Charge transfer with three strictly correlated electrons on 7 sites of a diamond lattice

A finite lattice model has three electrons, at most one per site. With coordinates in units of 1/√3, the sites are A (0,3,0), B (0,1,2), C (4,1,2), D (3,0,3), E (1,2,3), F (2,1,4), G (2,3,6). The softened Coulomb pair energy 500/√(r² + 9) is rounded to w = 158, 146, 140, 132, 128, 121, 118, 106 at squared distances r² = 1, 8/3, 11/3, 16/3, 19/3, 8, 9, 40/3. For 0 ≤ x ≤ 0.8 the mean occupations are ρ = A x, B 0.5, C 0.3, D 0.5, E 0.9 − x, F 0.8 − x, G x. A plan is a mixture of configurations (lists of occupied sites) with these means, and V(x) is the least mean repulsion of any plan.

The pair energies are
    B   C   D   E   F   G
A 146 121 118 140 121 106
B     132 140 158 146 121
C         158 140 146 121
D             146 158 128
E                 158 140
F                     146

Lower bounds. For a potential u on the sites, let c be the least of repulsion minus summed u over the 35 configurations. Averaging over a plan gives V(x) ≥ c + Σ u_i ρ_i(x), a line of slope u_A + u_G − u_E − u_F. Each u below is optimal at the stated x, and a configuration that attains c is in brackets.
1. At x = 0, u = (0, 45, 27, 45, 65, 63, 10) has c = 397 − 108 = 289 (ADF) and Σuρ = 162 − 118x, so V ≥ 451 − 118x.
2. At x = 0.8, u = (25, 51, 26, 30, 52, 40, 0) has c = 399 − 102 = 297 (ABC) and Σuρ = 127.1 − 67x, so V ≥ 424.1 − 67x.
3. Lines 1 and 2 cross at x ≈ 0.53, where u = (9, 46, 15, 30, 52, 45, 0) has c = 413 − 100 = 313 (ABF) and Σuρ = 125.3 − 88x, so V ≥ 438.3 − 88x.
4. Lines 1 and 3 cross at x ≈ 0.42, where u = (0, 40, 25, 40, 62, 55, 7) has c = 404 − 102 = 302 (ADE) and Σuρ = 147.3 − 110x, so V ≥ 449.3 − 110x.
5. Lines 2 and 3 cross at x ≈ 0.68, where u = (9, 46, 10, 25, 52, 40, 0) has c = 413 − 95 = 318 (ABF) and Σuρ = 117.3 − 83x, so V ≥ 435.3 − 83x.
6. Lines 1 and 4 cross at x ≈ 0.21, where u = (0, 43, 25, 41, 63, 59, 8) has c = 397 − 100 = 297 (ADF) and Σuρ = 153.4 − 114x, so V ≥ 450.4 − 114x.
7. Lines 1 and 6 cross at x = 0.15, where u = (0, 43, 25, 43, 65, 61, 10) has c = 397 − 104 = 293 (ADF) and Σuρ = 157.8 − 116x, so V ≥ 450.8 − 116x.
8. Lines 4 and 6 cross at x ≈ 0.28, where u = (0, 42, 25, 40, 62, 57, 7) has c = 397 − 97 = 300 (ADF) and Σuρ = 149.9 − 112x, so V ≥ 449.9 − 112x.

Upper bounds. At both ends, and wherever the highest line changes, a plan attains it:
x = 0: 0.3 DEF + 0.2 BDE + 0.2 BEF + 0.2 CEF + 0.1 BCF costs 0.3·462 + 0.2·444 + 0.2·462 + 0.2·444 + 0.1·424 = 451.
Lines 1 and 7, x = 0.2/2 = 0.1: 0.3 CEF + 0.2 BDE + 0.2 BEF + 0.1 ADF + 0.1 BDG + 0.1 DEF costs 0.3·444 + 0.2·444 + 0.2·462 + 0.1·397 + 0.1·389 + 0.1·462 = 439.2.
Lines 7 and 6, x = 0.4/2 = 0.2: 0.3 CEF + 0.2 BDE + 0.2 BDG + 0.1 ADF + 0.1 AEF + 0.1 BEF costs 0.3·444 + 0.2·444 + 0.2·389 + 0.1·397 + 0.1·419 + 0.1·462 = 427.6.
Lines 6 and 8, x = 0.5/2 = 0.25: 0.25 BDG + 0.25 CEF + 0.2 AEF + 0.2 BDE + 0.05 ADF + 0.05 BCF costs 0.25·389 + 0.25·444 + 0.2·419 + 0.2·444 + 0.05·397 + 0.05·424 = 421.9.
Lines 8 and 4, x = 0.6/2 = 0.3: 0.2 AEF + 0.2 BDE + 0.2 BDG + 0.2 CEF + 0.1 ADF + 0.1 BCG costs 0.2·419 + 0.2·444 + 0.2·389 + 0.2·444 + 0.1·397 + 0.1·374 = 416.3.
Lines 4 and 3, x = 11/22 = 0.5: 0.3 BCG + 0.2 ADE + 0.2 AEF + 0.2 BDG + 0.1 ADF costs 0.3·374 + 0.2·404 + 0.2·419 + 0.2·389 + 0.1·397 = 394.3.
Lines 3 and 5, x = 3/5 = 0.6: 0.3 BCG + 0.2 ADE + 0.2 ADG + 0.1 ABF + 0.1 AEF + 0.1 BDG costs 0.3·374 + 0.2·404 + 0.2·352 + 0.1·413 + 0.1·419 + 0.1·389 = 385.5.
Lines 5 and 2, x = 11.2/16 = 0.7: 0.3 ADG + 0.3 BCG + 0.2 ADE + 0.1 ABF + 0.1 ABG costs 0.3·352 + 0.3·374 + 0.2·404 + 0.1·413 + 0.1·373 = 377.2.
x = 0.8: 0.4 ADG + 0.2 ABG + 0.2 BCG + 0.1 ABC + 0.1 ADE costs 0.4·352 + 0.2·373 + 0.2·374 + 0.1·399 + 0.1·404 = 370.5.
Mixing neighbouring plans attains it in between, so V is exact throughout. Its greatest sag below its end-to-end chord is 6.39, and relative to that the largest gap was 49% with 2 lines, 26% with 3, 6.0% with 4, 3.9% with 5, 1.6% with 6 and 0.78% with 7.

At a kink two potentials are optimal, so their difference stops a combination of counts n from fluctuating:
x | slope | in every optimal plan
0.1 | −118 → −116 | n(AEG) = 1
0.2 | −116 → −114 | n(ABC) = 1
0.25 | −114 → −112 | n(AC) − n(F) = 0
0.3 | −112 → −110 | n(BF) = 1
0.5 | −110 → −88 | 19n(A) + 16n(B) + 3n(G) = 19, and also n(AB) = 1
0.6 | −88 → −83 | n(CDF) = 1
0.7 | −83 → −67 | 16n(AC) + 5n(BD) = 21
For any bias b between −110 and −88, V(x) − bx is least at x = 0.5.